Three to six bosons with gravity and a Gaussian force in two dimensions: energy bounds

N bosons move in the two-dimensional continuum at zero total momentum, with H = Σpᵢ²/2m + Σv(rᵢⱼ) and
v(r) = −1/r + exp(−(r/0.5)²).
Units are ħ = m = 1. Bound the ground-state energy E for N = 3 to 6, and decide which clusters are stable.

Bounds and ranges are rounded outwards (lower ends down, upper ends up), with pair levels rounded down, and ⟨h⟩ and its terms up. Percentages come from the printed numbers, and those after ≤ are rounded up.

Pair bounds. E is at least the number of pairs times the lowest level of h = −a∇² + v. Dropping each pair's overall motion gives a = 1/(N − 1); the Hall–Post identity Σ(pᵢ − pⱼ)² = NΣpᵢ² − (Σpᵢ)² drops nothing and gives a = 2/N. From above, exp(−Σrᵢⱼ²/2Ns) gives each pair ⟨h⟩ = a/2s − √(π/2)/√s + 1/(1 + 8s). Percentages are gaps to the best upper bound, relative to its size.

N = 3. With a = 0.5, E ≥ 3 × (−1.544) = −4.632 (43%); with a ≈ 0.6667, E ≥ 3 × (−1.163) = −3.489 (7.6%, 0.01 s). At s = 0.424, E ≤ 3 × (0.7862 − 1.6970) = −2.7324; a function of Σrᵢⱼ² reaches −3.0637.

N = 4. With a ≈ 0.3333, E ≥ 6 × (−2.37) = −14.22 (73%); with a = 0.5, E ≥ 6 × (−1.55) = −9.30 (13%, 0.02 s). At s = 0.234, E ≤ 6 × (1.069 − 2.242) = −7.038; a function of Σrᵢⱼ² reaches −7.689.

N = 5. With a = 0.25, E ≥ 10 × (−3.26) = −32.60 (95%); with a = 0.4, E ≥ 10 × (−1.95) = −19.50 (17%, 0.01 s). At s = 0.141, E ≤ 10 × (1.419 − 2.867) = −14.480; a function of Σrᵢⱼ² reaches −15.598.

N = 6. With a = 0.2, E ≥ 15 × (−4.19) = −62.85 (111%); with a ≈ 0.3333, E ≥ 15 × (−2.37) = −35.55 (19%, <0.01 s). At s = 0.0908, E ≤ 15 × (1.836 − 3.580) = −26.160; a function of Σrᵢⱼ² reaches −27.868.

Upper bounds from sums of K Gaussians exp(−Σcᵢⱼrᵢⱼ²), symmetrized as needed:
system | K | E ≤ | gap to the best lower bound | time
N = 3 | 1 | −2.732 | 23% | 0.01 s
N = 3 | 4 | −3.225 | 8.1% | 0.09 s
N = 3 | 12 | −3.241 | 7.6% | 0.2 s
N = 3 | 32 | −3.242 | 7.6% | 1.9 s
N = 4 | 1 | −7.046 | 27% | 0.01 s
N = 4 | 4 | −8.177 | 14% | 0.2 s
N = 4 | 10 | −8.209 | 13% | 1.4 s
N = 4 | 24 | −8.212 | 13% | 6.4 s
N = 5 | 1 | −14.49 | 30% | 0.02 s
N = 5 | 2 | −16.47 | 18% | 0.4 s
N = 5 | 6 | −16.67 | 17% | 4.1 s
N = 5 | 14 | −16.68 | 17% | 23 s
N = 6 | 1 | −26.16 | 32% | 0.09 s
N = 6 | 2 | −29.49 | 20% | 5.6 s
N = 6 | 4 | −29.72 | 20% | 24 s
N = 6 | 7 | −29.77 | 19% | 71 s
Temple's inequality is not used, as it needs ⟨H²⟩, which for this potential and these states diverges.

Uncertified moments, in h's lowest level / in the last trial state:
N | ⟨T⟩ | rms r | R: probability of r < R
3 | 3.353 / 3.035 | 0.9613 / 0.9452 | 0.2: 0.096 / 0.080; 0.66: 0.500 / 0.478; 1.9: 0.954 / 0.963
4 | 9.395 / 8.036 | 0.7133 / 0.6958 | 0.15: 0.101 / 0.076; 0.48: 0.495 / 0.459; 1.4: 0.952 / 0.965
5 | 20.58 / 17.18 | 0.5601 / 0.5408 | 0.12: 0.105 / 0.075; 0.38: 0.504 / 0.462; 1.1: 0.951 / 0.968
6 | 38.65 / 32.05 | 0.4573 / 0.4363 | 0.095: 0.100 / 0.069; 0.31: 0.506 / 0.462; 0.89: 0.949 / 0.970
Dividing ⟨h⟩'s excess by h's even-parity gap bounds the chance that a pair is outside that level: (−1.0806 + 1.163)/1.008 ≤ 8.2% for N = 3, (−1.368 + 1.55)/1.34 ≤ 14% for N = 4, (−1.668 + 1.95)/1.68 ≤ 17% for N = 5 and (−1.984 + 2.37)/2.05 ≤ 19% for N = 6.

Results. Two particles have energy in [−0.79567, −0.79566]. For N = 3, −3.489 ≤ E ≤ −3.242: it is 2.44 to 2.70 below its lowest break-up threshold. For N = 4, −9.30 ≤ E ≤ −8.212: it is 4.7 to 6.1 below its lowest break-up threshold. For N = 5, −19.50 ≤ E ≤ −16.68: it is 7.3 to 11.3 below its lowest break-up threshold. For N = 6, −35.55 ≤ E ≤ −29.77: it is 10.2 to 18.9 below its lowest break-up threshold.